Confining the equilibrium size of ¹Σg⁺ in two electrons on seven charges 1/2 (line)

Two electrons move in the continuum around fixed point charges: X(1), X(2), X(3), X(4), X(5), X(6) and X(7) lie on a line in that order, with spacing R. In atomic units Ĥ = h₁ + h₂ + 1/r₁₂ + C/R, with h = −∇²/2 − (1/2)/r_X(1) − (1/2)/r_X(2) − (1/2)/r_X(3) − (1/2)/r_X(4) − (1/2)/r_X(5) − (1/2)/r_X(6) − (1/2)/r_X(7). Here C/R is the centres' exact repulsion, so C is 6·(1/4)/1 + 5·(1/4)/2 + 4·(1/4)/3 + 3·(1/4)/4 + 2·(1/4)/5 + (1/4)/6 = 2.7875. The point group is D∞h, of whose rotations about the z axis only multiples of 45° are used to sort the states. E(R) is the lowest level in ¹Σg⁺ (totally symmetric). Where is its minimum, with the shape held fixed?

Bounds are rounded outwards (lower ones down, upper ones up), and each chord's constant term comes from its rounded slope. Gaps and percentages come from the printed numbers, and the gaps are rounded up.

At each size, h is replaced by certified lower bounds on its levels, and 1/r₁₂ by the smaller (Q r₁₂ Q)⁻¹ on a set Q of orbital pairs. That is Bazley's lower bound on E, and it also gives a ρ below the next level. A normalized ψ of K correlated Gaussians gives the upper bound λ, with residual r = (Ĥ − λ)ψ. For a shift c that makes Ĥ + c positive, (Ĥ − E)(Ĥ − ρ)/(Ĥ + c) ≥ 0. This weighted form of Temple's inequality puts E within the gap μ(ρ + c)/(ρ − λ) of λ, for a certified μ ≥ ⟨r|(Ĥ + c)⁻¹|r⟩, rounded up far enough to cover the rounding of λ. An uncertified scan with a small basis locates the well and guides the choice of sizes. At R = 3.05, where ρ = −0.275 and c = 1.477:

K | λ | weighted gap
8 | −0.367 | 0.0147·1.202/0.092 ≤ 0.193
16 | −0.3734 | 0.00559·1.202/0.0984 ≤ 0.0683
32 | −0.3755 | 0.00162·1.202/0.1005 ≤ 0.0194
64 | −0.37612 | 0.000285·1.202/0.10112 ≤ 0.00339
128 | −0.376219 | 3.50×10⁻⁵·1.202/0.101219 ≤ 0.000416
256 | −0.3762320 | 3.14×10⁻⁶·1.202/0.1012320 ≤ 0.0000373

The well's lowest upper bound is U = −0.3762320, at R = 3.05. Other sizes, each with its own c, can do with fewer Gaussians where they lie well above that:

R | Bazley | ρ | K | λ | weighted gap | best lower bound L | seconds
1.3 | −0.1928 | 0.133 | 8 | −0.173 | 0.0215·1.699/0.306 ≤ 0.120 | −0.1928 | 13
2.4 | −0.3675 | −0.227 | 128 | −0.366076 | 3.29×10⁻⁵·1.262/0.139076 ≤ 0.000299 | −0.366375 | 44
2.85 | −0.3764 | −0.264 | 256 | −0.3755206 | 3.28×10⁻⁶·1.208/0.1115206 ≤ 0.0000356 | −0.3755562 | 100
2.985 | −0.3769 | −0.273 | 256 | −0.3761667 | 3.24×10⁻⁶·1.204/0.1031667 ≤ 0.0000379 | −0.3762046 | 110
3.05 | −0.3776 | −0.275 | 256 | −0.3762320 | 3.14×10⁻⁶·1.202/0.1012320 ≤ 0.0000373 | −0.3762693 | 120
3.11 | −0.3772 | −0.276 | 256 | −0.3761693 | 3.32×10⁻⁶·1.198/0.1001693 ≤ 0.0000398 | −0.3762091 | 96
3.24 | −0.3764 | −0.280 | 256 | −0.3756815 | 3.31×10⁻⁶·1.19/0.0956815 ≤ 0.0000412 | −0.3757227 | 100
3.8 | −0.3713 | −0.295 | 128 | −0.369827 | 3.40×10⁻⁵·1.182/0.074827 ≤ 0.000538 | −0.370365 | 49

Scaling lengths by R turns R²Ĥ into a kinetic energy plus R times a fixed potential, so R²E is concave and lies above its chords. Between sizes a and b, R²(E − U) is therefore at least its own chord less |U|(R − a)(b − R). Give each size with L > U the reach w = R√((L − U)/|U|), rounded down. By Cauchy–Schwarz, E stays above U between two sizes whose reaches add up to more than the step between them:

R | L − U | w | w + next w, against the step
1.3 | 0.1834320 | 0.907 | 1.295 > 1.1
2.4 | 0.0098570 | 0.388 | 0.508 > 0.45
2.85 | 0.0006758 | 0.12 | 0.1454 > 0.135
2.985 | 0.0000274 | 0.0254 | —
3.05 | −0.0000373 | no reach | —
3.11 | 0.0000229 | 0.0242 | 0.1432 > 0.13
3.24 | 0.0005093 | 0.119 | 0.593 > 0.56
3.8 | 0.0058670 | 0.474 | —

For small R, uniting the centres and dropping the electrons' repulsion (1s², charge 7/2) gives E ≥ −12.25 + 2.7875/R, which is at least 1.68 up to R = 0.2. Its reach there is 0.467, and 1.374 > 1.1 joins it to R = 1.3. Over R ≤ 3.8, then, E is lowest between R = 2.985 and 3.11 (±2.1%), which proves a local minimum. The chords there, rounded down to R²E ≥ 3.4527007 − 2.2796544R and 3.5395043 − 2.3081146R, keep E above −0.376287 and −0.376282, so that minimum is in [−0.376287, −0.3762320]. Reaching R = 3.8 from there costs at least 0.0058670. The minimum is between 0.1262320 and 0.126287 below separated centres with one 1s electron on a charge 1/2 and one 1s electron on another charge 1/2 (−1/8 − 1/8 = −0.25), a depth known to ±0.022%. Other ways of breaking up, or of changing shape, may lie lower. Bazley's bounds alone first exceed U at R = 2.4 and 3.8, going outwards.